Ising model on the breathing square lattice, with J₁, J₂, J₃, J₅ and J₆

The infinite breathing square lattice has sites (0,0), (3,0), (0,3), (3,3), repeated with periods (7,0) and (0,7), with metric R² = x² + y². Each site has a spin σ = ±1, and H = Σ J σᵢσⱼ, counting each pair once, with couplings labelled by symmetry class.

class | R² | example | pairs per site
1 | 9 | (0,0) to (3,0) | 1
2 | 16 | (−4,0) to (0,0) | 1
3 | 18 | (0,0) to (3,3) | 1/2
5 | 32 | (−4,−4) to (0,0) | 1/2
6 | 49 | (0,0) to (7,0) | 2

Bound the ground-state energy per site, E₀, for (J₁, J₂, J₃, J₅, J₆) = (5, 1, 1, 2, 1), (−6, 1, 1, 2, 1), (4, 1, 1, 4, 2) and (−8, −6, −4, 3, 2).

With spatial averages C = ⟨σᵢσⱼ⟩, the energy per site is E = J₁C₁ + J₂C₂ + (1/2)J₃C₃ + (1/2)J₅C₅ + 2J₆C₆. An inequality that holds in every state of a small cluster can be averaged over all the cluster's symmetry images. That makes it a linear constraint on these moments in any configuration, periodic or not. Below, a, b, c, … are the values on a cluster's sites, in order, and brackets give the classes of their pairs. Each step adds a constraint that the last optimum violates, and minimizes E again. The steps were picked from a wider search, with the final certificate known.

For (5, 1, 1, 2, 1), E = 5C₁ + C₂ + (1/2)C₃ + C₅ + 2C₆. Term by term, E ≥ −19/2 at the moments (C₁, C₂, C₃, C₅, C₆) = (−1, −1, −1, −1, −1).
On the straight row a (−4,0), b (0,0), c (3,0) [bc in class 1; ab in 2; ac in 6], ⟨(a+b+c)²⟩ = 3 + 2C₁ + 2C₂ + 2C₆ ≥ 1, as the sum is odd, so L₁ = 1 + C₁ + C₂ + C₆ ≥ 0. It was −2 at the last optimum; now linear programming gives E ≥ −15/2 at (−1, 1, −1, −1, −1).
On the right triangle a (0,−4), b (−4,0), c (0,0) [ac, bc in 2; ab in 5], (a+b−c)² ≥ 1 gives L₂ = 1 − 2C₂ + C₅ ≥ 0. It was −2; now E ≥ −13/2 at (−1, 0, −1, −1, 0).
On (0,0), (3,0), (0,3) [ab, ac in 1; bc in 3], (a+b+c)² ≥ 1 gives L₃ = 1 + 2C₁ + C₃ ≥ 0. It was −2; now E ≥ −11/2 at (−1, 0, 1, −1, 0).
The certificate is E + 11/2 = 2L₁ + (1/2)L₂ + (1/2)L₃ + 2(1 + C₁) + (1/2)(1 + C₅), in which no term is negative. From above, a search of periodic cells suggests σ = −1 only where 2x + y ≡ 0, 9, 10, 13 mod 14 (8-site cell). Per cell 8 of 8, 4 of 8, 0 of 4, 4 of 4 and 8 of 16 pairs are antiparallel, which matches the optimum, so E₀ = −11/2.
Relative to the ordering energy (a uniformly random configuration’s energy minus this one’s), 11/2, the gap went 73%, 36%, 18%, 0, and dropping one constraint reopens it to 55% (L₁), 18% (L₂) or 18% (L₃). For general couplings the multipliers are 2J₆ on L₁, (2J₆ − J₂)/2 on L₂, J₃/2 on L₃, J₁ − J₃ − 2J₆ on (1 + C₁) and (J₂ + J₅ − 2J₆)/2 on (1 + C₅). Varying J₅ alone, the proof holds for J₅ ≥ 1. Below 1 the structure is beaten by σ = −1 only where x + y ≡ 0 mod 2 (8-site cell), with moments (−1, 1, 1, 1, −1).

For (−6, 1, 1, 2, 1), E = −6C₁ + C₂ + (1/2)C₃ + C₅ + 2C₆. With L₁ to L₃, E ≥ −21/2 at (1, −1, −1, −1, −1).
On the sites of L₃, (b+c−a)² ≥ 1 gives L₄ = 1 − 2C₁ + C₃ ≥ 0. It was −2; now E ≥ −19/2 at (1, −1, 1, −1, −1).
On the sites of L₂, (a+b+c)² ≥ 1 gives L₅ = 1 + 2C₂ + C₅ ≥ 0. It was −2; now E ≥ −17/2 at (1, 0, 1, −1, −1).
On the sites of L₁, (a−b+c)² ≥ 1 gives L₆ = 1 − C₁ − C₂ + C₆ ≥ 0. It was −1; now E ≥ −15/2 at (1, −1, 1, 1, −1).
The certificate is E + 15/2 = (1/2)L₄ + L₅ + L₆ + 4(1 − C₁) + (1 + C₆). Take σ = −1 only where x + y ≡ 0, 3, 6 mod 14 (8-site cell). Per cell 0 of 8, 8 of 8, 0 of 4, 0 of 4 and 16 of 16 pairs are antiparallel, which matches the optimum, so E₀ = −15/2.
Relative to the ordering energy, 15/2, the gap went 40%, 27%, 13%, 0, and dropping one constraint reopens it to 13% (L₄), 27% (L₅) or 13% (L₆). The simpler choice of σ = +1 everywhere has moments (1, 1, 1, 1, 1), so the certificate's nonzero terms are L₅ = 4 and 1 + C₆ = 2, and it lies 4 + 2 = 6 above the lower bound.

For (4, 1, 1, 4, 2), E = 4C₁ + C₂ + (1/2)C₃ + 2C₅ + 4C₆. With L₁ to L₆, E ≥ −13/2 at (0, 0, −1, −1, −1).
The certificate is E + 13/2 = 4L₁ + (3/2)L₂ + (1/2)(1 + C₃) + (1/2)(1 + C₅). Take σ = −1 only where 3x + y ≡ 0, 2, 3, 5 mod 14 (8-site cell). Per cell 4 of 8, 4 of 8, 4 of 4, 4 of 4 and 16 of 16 pairs are antiparallel, which matches the optimum, so E₀ = −13/2.
Relative to the ordering energy, 13/2, dropping one constraint reopens the gap to 46% (L₁) or 31% (L₂). For general couplings the multipliers are 2J₆ on L₁, (2J₆ − J₂)/2 on L₂, (J₁ − 2J₆)/2 on L₃, (J₃ + 2J₆ − J₁)/2 on (1 + C₃) and (J₂ + J₅ − 2J₆)/2 on (1 + C₅). Varying J₃ alone, the proof holds for J₃ ≥ 0. Below 0 the structure is beaten by σ = −1 only where 2x + y ≡ 0, 9, 10, 13 mod 14 (8-site cell), with moments (−1, 0, 1, −1, 0).

For (−8, −6, −4, 3, 2), E = −8C₁ − 6C₂ − 2C₃ + (3/2)C₅ + 4C₆. With L₁ to L₆, E ≥ −23/2 at (1, 0, 1, −1, 0).
The certificate is E + 23/2 = L₂ + 4L₆ + 4(1 − C₁) + 2(1 − C₃) + (1/2)(1 + C₅). Take σ = −1 only where y ≡ 0, 3 mod 14 (8-site cell). Per cell 0 of 8, 4 of 8, 0 of 4, 4 of 4 and 8 of 16 pairs are antiparallel, which matches the optimum, so E₀ = −23/2.
Relative to the ordering energy, 23/2, dropping one constraint reopens the gap to 17% (L₂) or 61% (L₆). As C₂ = −(1/2)L₂ + (1/2)(1 + C₅), any configuration within ε of E₀ has −(1/2)ε ≤ C₂ ≤ ε.

The searches whose results were kept took 0.4 s.